Which solvable potential comes closest to a well behind a barrier in five dimensions?

In the continuum in five dimensions, H = −∇² + V(r) (ħ = 1, mass ½), with V(r) = 40(r² − 2)e^(−r²/2). With n radial nodes, bound the levels (n = 0, ℓ = 0), (n = 1, ℓ = 0) and (n = 0, ℓ = 2) by pointwise comparison with solvable potentials. Errors, in brackets, are relative to the binding energy.

Bounds are rounded outwards (lower ones down, upper ones up). Errors and the gap come from the printed numbers.

Let U be V plus the centrifugal term. If U − W ≥ c everywhere, min–max puts each level above c plus W's level, and U − W ≤ c puts it below. Each c is proved in interval arithmetic, for rounded parameters. Only some of the forms tried are listed. On each side the last is the best, leaving aside any that barely improves on a simpler one. Errors are measured from the middle of the node count's interval.

For n = 0, ℓ = 0, U = 40(r² − 2)e^(−r²/2) + 2/r², and a validated node count gives −38.737 < E < −38.736.
- The Coulomb form, W = s(s − 1)/r² − b/r, has the level −b²/(2n + 2s)². With s = 2 and b = 16.2: W = 2/r² − 16.2/r and U − W ≥ −29.38, tightest at r ≈ 0.50. Adding −(16.2/4)² ≈ −16.40 gives E ≥ −45.8 (18%).
- The Pöschl–Teller form, W = α²s(s − 1)/sinh²(αr) − α²b(b + 1) sech²(αr), has the level −α²(b − s − 2n)² if b > s + 2n. With α = 1.1, s = 2 and b = 7.71: W = 2.42/sinh²(1.1r) − 81.256461 sech²(1.1r) and U − W ≥ −0.127, tightest at r ≈ 0.52. Adding −(1.1·5.71)² ≈ −39.451 gives E ≥ −39.58 (2.2%).
- From below, the search found no gain from moving s away from 2 in the Coulomb form.
- The oscillator form, W = s(s − 1)/r² + b²r², has the level b(4n + 2s + 1). With s = 2 and b = 7.93: W = 2/r² + 62.8849r² and U − W ≤ −77.386, tightest at r ≈ 0.56. Adding 7.93·5 ≈ 39.65 gives E ≤ −37.7 (2.7%).
- Pöschl–Teller, with α = 0.8, s = 2.01 and b = 13.7: W = 1.299264/sinh²(0.8r) − 128.8896 sech²(0.8r) and U − W ≤ 48.839, tightest at r ≈ 0.39. Adding −(0.8·11.69)² ≈ −87.460 gives E ≤ −38.62 (0.30%).
- From above, the search found no gain from moving s away from 2 in the oscillator form.
The gap is 2.5%. This is how far the two best curves lie from U:
r | 0.22 | 0.36 | 0.53 | 0.74 | 0.97
probability inside r | 2% | 15% | 49% | 85% | 98%
Pöschl–Teller, below | 1.40 | 0.52 | 0.002 | 1.24 | 5.07
Pöschl–Teller, above | 0.25 | 0.003 | 0.05 | 0.17 | 0.59

For n = 1, ℓ = 0, U = 40(r² − 2)e^(−r²/2) + 2/r², and a validated node count gives −11.924 < E < −11.923.
- Pöschl–Teller, with α = 1.2, s = 2 and b = 7.32: W = 2.88/sinh²(1.2r) − 87.699456 sech²(1.2r) and U − W ≥ 0, tightest at r ≈ 0.70 and ∞. Adding −(1.2·3.32)² ≈ −15.87 gives E ≥ −15.9 (33%).
- The Morse form, W = α²b²(e^(−2α(r − s)) − 2e^(−α(r − s))), has the level −α²(b − n − ½)² if b > n + ½, on the whole line, which only lowers it. With α = 2.6, s = 0.413 and b = 3: W = 60.84[e^(−5.2(r − 0.413)) − 2e^(−2.6(r − 0.413))] and U − W ≥ −0.07, tightest at r ≈ 0.22, 0.83 and ∞. Adding −(2.6·1.5)² ≈ −15.21 gives E ≥ −15.3 (28%).
- Oscillator, with s = 2 and b = 6.98: W = 2/r² + 48.7204r² and U − W ≤ −70.68, tightest at r ≈ 0.80. Adding 6.98·9 ≈ 62.82 gives E ≤ −7.8 (35%).
- Pöschl–Teller, with α = 0.85, s = 2.01 and b = 12.3: W = 1.46674725/sinh²(0.85r) − 118.193775 sech²(0.85r) and U − W ≤ 37.94, tightest at r ≈ 0.30. Adding −(0.85·8.29)² ≈ −49.653 gives E ≤ −11.71 (1.8%).

For n = 0, ℓ = 2, U = 40(r² − 2)e^(−r²/2) + 12/r², and a validated node count gives −9.8105 < E < −9.8104.
- Pöschl–Teller, with α = 1.3, s = 4 and b = 6.67: W = 20.28/sinh²(1.3r) − 86.458541 sech²(1.3r) and U − W ≥ −0.062, tightest at r ≈ 0.73 and ∞. Adding −(1.3·2.67)² ≈ −12.048 gives E ≥ −12.11 (23%).
- Morse, with α = 2.9, s = 0.662 and b = 1.66: W = 23.174596[e^(−5.8(r − 0.662)) − 2e^(−2.9(r − 0.662))] and U − W ≥ −0.113, tightest at r ≈ 0.78 and ∞. Adding −(2.9·1.16)² ≈ −11.316 gives E ≥ −11.43 (17%).
- Kratzer, with s = 7.52 and b = 145: W = 49.0304/r² − 145/r and U − W ≤ 84.359, tightest at r ≈ 0.66 and 1.3. Adding −(145/15.04)² ≈ −92.948 gives E ≤ −8.58 (13%).
- Pöschl–Teller, with α = 0.88, s = 4.06 and b = 11.8: W = 9.62083584/sinh²(0.88r) − 116.965376 sech²(0.88r) and U − W ≤ 36.6769, tightest at r ≈ 1.0. Adding −(0.88·7.74)² ≈ −46.3924 gives E ≤ −9.715 (0.97%).

By these comparisons, the step from (n = 1, ℓ = 0) up to (n = 0, ℓ = 2) is between 0.2 and 5.6, which proves their order.